A sum of squares for three coupled anharmonic coordinates

(a) A particle in three dimensions has H = −∇² + V with V = 2x⁴ + z⁴/4 + x²y/2 + x²z/2 + 4y² + z²/4 (ħ²/2m = 1). E₀ is its lowest energy. Enclose E₀ between a sum of squares and a Gaussian.
(b) As in (a), with V = 2x⁴ + z⁴ + x²y/2 + x²z/2 + 4y² + z²/4.
(c) As in (a), with V = 2x⁴ + 2z⁴ + x²y/2 + x²z/2 + 4y² + z²/4.

Bounds are rounded outwards (lower ones down, upper ones up). Gaps and percentages come from the rounded numbers as printed.

(a) For any real vector field W, H = ΣAᵢ†Aᵢ + U with Aᵢ = ∂ᵢ + Wᵢ and U = V + div W − |W|². So E₀ ≥ min U.

W = (x, y, z) has div W = 3 and |W|² = x² + y² + z², so
  U = 2x⁴ + z⁴/4 + x²y/2 + x²z/2 − x² + 3y² − 3z²/4 + 3
    = 2(x² − z²/16 + y/8 − 5/16)² + (31/128)(z² + 2y/31 − 53/31)² + (1/4)(xz + x)² + (92/31)(y + 13/368)² + 3081/1472
and E₀ ≥ 3081/1472 > 2.09.

W = (9x/8, 15y/8, 5z/8) has div W = 29/8 and |W|² = 81x²/64 + 225y²/64 + 25z²/64, so
  U = 2x⁴ + z⁴/4 + x²y/2 + x²z/2 − 81x²/64 + 31y²/64 − 9z²/64 + 29/8
    = 2(x² + y/8 + z/8 − 81/256)² + (1/4)(z² − 25/32)² + (29/64)(y − 2z/29 + 81/464)² + (201/928)(z + 837/2144)² + 110643/34304
and E₀ ≥ 110643/34304 > 3.22.

Upper bound. Let ψ² be Gaussian with covariance C = [[α, 0, 0], [0, β, κ], [0, κ, δ]] and mean (0, y₀, z₀), so that its kinetic energy is tr C⁻¹/4. Here ⟨V⟩ = 6α² + z₀⁴/4 + 3z₀²δ/2 + 3δ²/4 + y₀α/2 + z₀α/2 + 4y₀² + 4β + z₀²/4 + δ/4. With α = 1/4, β = 1/4, δ = 1/2, κ = 0, y₀ = 0 and z₀ = 0, E₀ ≤ (1 + 1 + 1/2) + (3/8 + 3/16 + 1 + 1/8) = 67/16 < 4.19.

So 3.22 ≤ E₀ ≤ 4.19, a gap of 23% of the zero-point energy. Numerically (uncertified) E₀ ≈ 4.130. On the same scale the lower bounds 2.09 and 3.22 miss it by 49% and 22%, and the upper by 1.5%.

(b) W = (4x/3, 4y/3, 4z/3) has div W = 4 and |W|² = 16x²/9 + 16y²/9 + 16z²/9, so
  U = 2x⁴ + z⁴ + x²y/2 + x²z/2 − 16x²/9 + 20y²/9 − 55z²/36 + 4
    = 2(x² + y/8 + z/8 − 4/9)² + (z² − 8/9)² + (631/288)(y − 9z/631 + 32/631)² + (551/2524)(z + 2560/4959)² + 122780/44631
and E₀ ≥ 122780/44631 > 2.75.

W = (7x/6, 11y/6, z) has div W = 4 and |W|² = 49x²/36 + 121y²/36 + z², so
  U = 2x⁴ + z⁴ + x²y/2 + x²z/2 − 49x²/36 + 23y²/36 − 3z²/4 + 4
    = 2(x² + y/8 + z/8 − 49/144)² + (z² − 1/2)² + (175/288)(y − 9z/175 + 7/50)² + (38/175)(z + 1127/2736)² + 683497/196992
and E₀ ≥ 683497/196992 > 3.46.

Upper bound. Here ⟨V⟩ = 6α² + z₀⁴ + 6z₀²δ + 3δ² + y₀α/2 + z₀α/2 + 4y₀² + 4β + z₀²/4 + δ/4. With α = 1/4, β = 1/4, δ = 1/3, κ = 0, y₀ = −1/60 and z₀ = −1/30, E₀ ≤ (1 + 1 + 3/4) + (3/8 + 271801/810000 − 1/480 − 1/240 + 901/900 + 301/3600) < 4.54.

So 3.46 ≤ E₀ ≤ 4.54, a gap of 24% of the zero-point energy. Numerically (uncertified) E₀ ≈ 4.479. On the same scale the lower bounds 2.75 and 3.46 miss it by 39% and 23%, and the upper by 1.4%.

(c) W = (3x/2, 3y/2, 3z/2) has div W = 9/2 and |W|² = 9x²/4 + 9y²/4 + 9z²/4, so
  U = 2x⁴ + 2z⁴ + x²y/2 + x²z/2 − 9x²/4 + 7y²/4 − 2z² + 9/2
    = 2(x² + y/8 + z/8 − 9/16)² + 2(z² − 9/16)² + (55/32)(y − z/55 + 9/110)² + (12/55)(z + 21/32)² + 801/256
and E₀ ≥ 801/256 > 3.128.

W = (7x/6, 11y/6, 4z/3) has div W = 13/3 and |W|² = 49x²/36 + 121y²/36 + 16z²/9, so
  U = 2x⁴ + 2z⁴ + x²y/2 + x²z/2 − 49x²/36 + 23y²/36 − 55z²/36 + 13/3
    = 2(x² + y/8 + z/8 − 49/144)² + 2(z² − 4/9)² + (175/288)(y − 9z/175 + 7/50)² + (38/175)(z + 1127/2736)² + 80065/21888
and E₀ ≥ 80065/21888 > 3.657.

Upper bound. Here ⟨V⟩ = 6α² + 2z₀⁴ + 12z₀²δ + 6δ² + y₀α/2 + z₀α/2 + 4y₀² + 4β + z₀²/4 + δ/4. With α = 1/4, β = 1/4, δ = 1/4, κ = 0, y₀ = 0 and z₀ = 0, E₀ ≤ (1 + 1 + 1) + (3/8 + 3/8 + 1 + 1/16) = 77/16 < 4.813.

So 3.657 ≤ E₀ ≤ 4.813, a gap of 24% of the zero-point energy. Numerically (uncertified) E₀ ≈ 4.7382. On the same scale the lower bounds 3.128 and 3.657 miss it by 34% and 23%, and the upper by 1.6%.